Proving the ground-state spin of a seven-site cluster with 15 bonds as a hopping varies

The seven sites have one orbital each, and the 15 bonds are 1–2–…–7, 1–3, 1–4, 1–6, 1–7, 2–7, 3–6, 3–7, 4–6 and 4–7. The Hamiltonian is H = −t Σ hᵢⱼ + Σ εᵢnᵢ + U Σ nᵢ↑nᵢ↓, where hᵢⱼ = Σσ (c†ᵢσ cⱼσ + h.c.) hops along a bond. Here t = 1 and U = 4, so energies are in units of t. The site energy εᵢ is −3 on sites 4 and 6, and 0 elsewhere.

Let H(λ) be this Hamiltonian with the hopping on 1–2, 2–3 and 2–7 multiplied by λ. E(S) is the finite model's lowest energy with six electrons and total spin S. Which spin is lowest at each point of 1 ≤ λ ≤ 2?

Lower bounds are rounded down, intervals where the spin is proved are rounded inwards, and those that contain a crossing outwards. Percentages come from the printed intervals.

Values on a grid prove nothing in between, but each E is a minimum of functions linear in λ, and so is concave. It therefore lies above the chord through any two lower bounds, between their points, and below the straight line ⟨H(λ)⟩ of any one trial state, whose slope is that state's hopping energy on the scaled bonds per unit λ. The lower bounds below come from verified Cholesky factorizations (the numbers of multiplets are 490 for S = 0 and 588 for S = 1; 0.7 s in all), and the lines from the lowest state at each point, rounded upwards.

λ | E(0) ≥ | line above E(0) | E(1) ≥ | line above E(1) | other spins ≥
1 | −13.1079 | −11.2376 − 1.8701λ | −12.9875 | −10.9078 − 2.0796λ | −11.7556
1.4 | −13.9762 | −10.576 − 2.4286λ | −13.9608 | −10.2151 − 2.6753λ | −12.5617
1.46 | −14.1238 | −10.4873 − 2.4906λ | −14.1227 | −10.1485 − 2.7219λ | −12.6983
1.5 | −14.2242 | −10.4303 − 2.5291λ | −14.2322 | −10.1071 − 2.7499λ | −12.7911
2 | −15.6161 | −9.7465 − 2.9347λ | −15.6714 | −9.7142 − 2.9785λ | −14.0519

The lines above E(1) from λ = 1.5 and 2 meet at λ ≈ 1.71872, at a height of −14.8334. The nearest rival chord, under E(0), is at −14.8331 there and clears both ends too, so S = 1 on that whole interval. Between λ = 1.5 and 1.46, the chord under E(0) minus the line −10.1071 − 2.7499λ above E(1) goes from 0.00775 to −0.001846, which gives S = 1 from 1.5 down to 1.468. The points were chosen one at a time, each near the middle of a long stretch that was still open. Using every interval's chords and the lines from its two ends, they decide this much:

point added | proved | share of the range left open
1 and 2 | S = 0 on (1, 1.14); S = 1 on (1.89, 2) | 75%
1.5 | S = 0 on (1, 1.19); S = 1 on (1.49, 2) | 30%
1.4 | S = 0 on (1, 1.455); S = 1 on (1.472, 2) | 1.7%
1.46 | S = 0 on (1, 1.4635); S = 1 on (1.4663, 2) | 0.28%

The singlet and the triplet cross somewhere in 1.4635 ≤ λ ≤ 1.4663. At λ = 1.46 their lines' slopes are −2.4906 and −2.7219, so raising λ favours the triplet.